The lowest π level of OLi¹⁰⁺ at R = 0.41, by local energies

In atomic units and in the 3D continuum, one electron has h = −∇²/2 − 8/r₁ − 3/r₂, with the two centres fixed 0.41 apart. Bound its lowest energy E with angular momentum 1 about the axis.

Final and intermediate bounds are rounded outwards (lower ones down, upper ones up), with their coefficients and those of P rounded in the safe direction. Gaps come from the printed bounds.

1. The united atom. Giving the centres 8/11 and 3/11 of the kinetic energy makes h an average of two atoms of charge 11, whose lowest level here has n = 2: E ≥ −11²/8 = −15.125.

2. Separation. Put ξ = (r₁ + r₂)/0.41, η = (r₂ − r₁)/0.41, x = (1 − η)/2 and ψ = ρe^(iφ)·(ξ + c)^σ·e^(βη − pξ)P(x), with σ = 4.51/(2p) − 2. Then hψ/ψ + 2p²/0.41² = (GP/P − f)/(2r₁r₂), where y = 1/(ξ + c),
f = σ[2pc + σ + 3 − 2(p(c² − 1) + c(σ + 1))y + (σ − 1)(c² − 1)y²] and GP = x(1 − x)(4(p² − β²)P + 4βP′ − P″) + (1 − 2x)((4β − 2.05)P − 2P′).
By Barta's inequality, P > 0 and GP ≥ P·max f prove that h, at angular momentum 1, is at least −2p²/R², with R the distance between the centres. P comes from the power series, and a polynomial is nonnegative on [0, 1] if its coefficients' running sums are. Here ρ and φ are cylindrical coordinates.
At p = 1.058, σ = 4.51/2.116 − 2 ≈ 0.13138, and c = 0.66 gives f ≤ 0.5949 − 0.0393y + 0.0645y² ≤ 0.5949 for 0 < y ≤ 1/1.66.
With β = 0.5, P = 1 − 0.33x + 0.3x² has GP − 0.5949P = 0.0151 + 0.010273x + 0.00851352x² + 1.02079728x³ − 1.0432368x⁴, with running sums 0.0151, 0.025373, 0.03388652, 1.0546838, 0.011447.
So E ≥ −2·1.058²/0.41² ≥ −13.3179.
At p = 1.0527, σ = 4.51/2.1054 − 2 ≈ 0.14211, and c = 0.655 gives f ≤ 0.64251 − 0.04178y + 0.06962y² ≤ 0.64269 for 0 < y ≤ 1/1.655.
With β = 0.5, P = 1 − 0.347x + 0.282x² − 0.018x³ + 0.032x⁴ has GP − 0.64269P = 0.00131 − 0.00092741x + 0.00410218148x² − 0.00015751836x³ + 0.206221172x⁴ − 0.081164542x⁵ − 0.10984669312x⁶, with running sums 0.00131, 0.00038259, 0.00448477148, 0.00432725312, 0.21054842512, 0.12938388312, 0.01953719.
So E ≥ −2·1.0527²/0.41² ≥ −13.1848.
At p = 1.0519, σ = 4.51/2.1038 − 2 ≈ 0.14374, and c = 0.655 gives f ≤ 0.64996 − 0.04270y + 0.07028y² ≤ 0.64996 for 0 < y ≤ 1/1.655.
With β = 0.5, P = 1 − 0.35x + 0.2785x² − 0.0214x³ + 0.0284x⁴ + 0.0034x⁵ + 0.0027x⁶ has GP − 0.64996P = 0.00004 − 0.00003956x + 0.000795646x² + 0.00045407954x³ − 0.000668598556x⁴ + 0.000473663112x⁵ + 0.057000747x⁶ − 0.034528182108x⁷ − 0.009250130988x⁸, with running sums 0.00004, 0.00000044, 0.000796086, 0.00125016554, 0.000581566984, 0.001055230096, 0.058055977096, 0.023527794988, 0.014277664.
So E ≥ −2·1.0519²/0.41² ≥ −13.1648.

3. A trial state. Take ρe^(iφ)·e^(−ξ)Y with Y = 1 + 0.6η + 0.2η². The volume element is (ξ² − η²)dξ dη. So for charges Z₁ and Z₂ and a decay rate w in ξ, ⟨h⟩ = 2⟨w²(ξ² − 1) + (1 − η²)Y′²/Y² − R(Z₁ + Z₂)ξ − R(Z₁ − Z₂)η⟩/(R²⟨ξ² − η²⟩), with separate averages over ξ and η. The prefactor is harmonic, so it only changes the weights. The weight (ξ² − 1)e^(−2ξ) on ξ > 1 gives ⟨ξ⟩ = 13/6 and ⟨ξ²⟩ = 16/3. Also
Y² = 1 + 1.2η + 0.76η² + 0.24η³ + 0.04η⁴ and (1 − η²)Y′² = 0.36 + 0.48η − 0.2η² − 0.48η³ − 0.16η⁴.
The weight (1 − η²)Y² has mean 674/875 on |η| < 1, and gives ⟨η⟩ = 76/337, ⟨η²⟩ = 701/3033 and ⟨(1 − η²)Y′²/Y²⟩ = 268/1011. So
⟨h⟩ ≈ 2(1²·4.333333 + 0.2650841 − 4.51·2.166667 − 2.05·0.2255193)/(0.41²(5.333333 − 0.2311243)), and ⟨h⟩ ≤ −13.1413.

Result: −13.1648 ≤ E ≤ −13.1413. Relative to the trial state's total binding, 13.1413, the gaps are 15.1% (united atom), 1.3% (P of degree 2), 0.33% (P of degree 4) and 0.18% (P of degree 6). Numerical separation gives −13.1485 (uncertified), 0.0163 above the lower bound and 0.0072 below the upper. At p = 1.0519, the best functions of ξ and η would have max f ≈ 0.644468 and min GP/P ≈ 0.651332 (uncertified), where the proof has 0.64996 for both.
With the centres' own energy 24/0.41, the total lies between 45.3717 and 45.3953, at least 53.3717 above the separated limit −8.

Second case. One electron has h = −∇²/2 − 8/r₁ − 3/r₂, with the two centres fixed 0.83 apart.

1. The united atom. As in the last case.

2. Separation. Put ξ = (r₁ + r₂)/0.83, η = (r₂ − r₁)/0.83, x = (1 − η)/2 and ψ = ρe^(iφ)·(ξ + c)^σ·e^(βη − pξ)P(x), with σ = 9.13/(2p) − 2. Then hψ/ψ + 2p²/0.83² = (GP/P − f)/(2r₁r₂), where y = 1/(ξ + c),
f = σ[2pc + σ + 3 − 2(p(c² − 1) + c(σ + 1))y + (σ − 1)(c² − 1)y²] and GP = x(1 − x)(4(p² − β²)P + 4βP′ − P″) + (1 − 2x)((4β − 4.15)P − 2P′).
At p = 2.03, σ = 9.13/4.06 − 2 ≈ 0.24877, and c = 0.76 gives f ≤ 1.576 − 0.045y + 0.079y² ≤ 1.576 for 0 < y ≤ 1/1.76.
With β = 1.1, P = 1 − 0.7x + x² has GP − 1.576P = 0.074 + 0.1918x + 1.10988x² + 10.49412x³ − 11.6436x⁴, with running sums 0.074, 0.2658, 1.37568, 11.8698, 0.2262.
So E ≥ −2·2.03²/0.83² ≥ −11.9638.
At p = 1.981, σ = 9.13/3.962 − 2 ≈ 0.30439, and c = 0.745 gives f ≤ 1.9043 − 0.0549y + 0.0943y² ≤ 1.9043 for 0 < y ≤ 1/1.745.
With β = 1.1, P = 1 − 0.83x + 0.79x² − 0.19x³ + 0.23x⁴ has GP − 1.9043P = 0.0057 + 0.018513x + 0.02298048x² + 0.02837628x³ + 2.07021588x⁴ + 0.39712648x⁵ − 2.49721212x⁶, with running sums 0.0057, 0.024213, 0.04719348, 0.07556976, 2.14578564, 2.54291212, 0.0457.
So E ≥ −2·1.981²/0.83² ≥ −11.3932.
At p = 1.9749, σ = 9.13/3.9498 − 2 ≈ 0.31151, and c = 0.7427 gives f ≤ 1.94539 − 0.05514y + 0.09617y² ≤ 1.94542 for 0 < y ≤ 1/1.7427.
With β = 1.2, P = 1 − 0.648x + 0.613x² − 0.087x³ + 0.151x⁴ + 0.047x⁵ + 0.052x⁶ has GP − 1.94542P = 0.00058 − 0.0000478x − 0.00032868592x² + 0.00160171044x³ − 0.001152448x⁴ + 0.00975422952x⁵ + 2.02568247584x⁶ − 1.5159953998x⁷ − 0.51172784208x⁸, with running sums 0.00058, 0.0005322, 0.00020351408, 0.00180522452, 0.00065277652, 0.01040700604, 2.03608948188, 0.52009408208, 0.00836624.
So E ≥ −2·1.9749²/0.83² ≥ −11.3231.

3. A trial state. Take ρe^(iφ)·e^(−1.85ξ)Y with Y = 1 + 1.2η + 1.1η² + 0.6η³. The weight (ξ² − 1)e^(−3.7ξ) on ξ > 1 gives ⟨ξ⟩ = 2779/1739 and ⟨ξ²⟩ ≈ 2.727616. Also
Y² = 1 + 2.4η + 3.64η² + 3.84η³ + 2.65η⁴ + 1.32η⁵ + 0.36η⁶ and (1 − η²)Y′² = 1.44 + 5.28η + 7.72η² + 2.64η³ − 5.92η⁴ − 7.92η⁵ − 3.24η⁶.
The weight (1 − η²)Y² has mean 2301/1750 on |η| < 1, and gives ⟨η⟩ = 3052/6903, ⟨η²⟩ = 5767/17523 and ⟨(1 − η²)Y′²/Y²⟩ = 8128/6903. So
⟨h⟩ ≈ 2(1.85²·1.727616 + 1.177459 − 9.13·1.598045 − 4.15·0.4421266)/(0.83²(2.727616 − 0.3291103)), and ⟨h⟩ ≤ −11.2988.

Result: −11.3231 ≤ E ≤ −11.2988. Relative to the trial state's total binding, 11.2988, the gaps are 33.9% (united atom), 5.9% (P of degree 2), 0.84% (P of degree 4) and 0.22% (P of degree 6). Numerical separation gives −11.3030 (uncertified). At p = 1.9749, the best functions of ξ and η would have max f ≈ 1.940149 and min GP/P ≈ 1.956693 (uncertified), where the proof has 1.94542 for both.
With the centres' own energy 24/0.83, the total lies between 17.5925 and 17.6169, at least 25.5925 above the separated limit −8.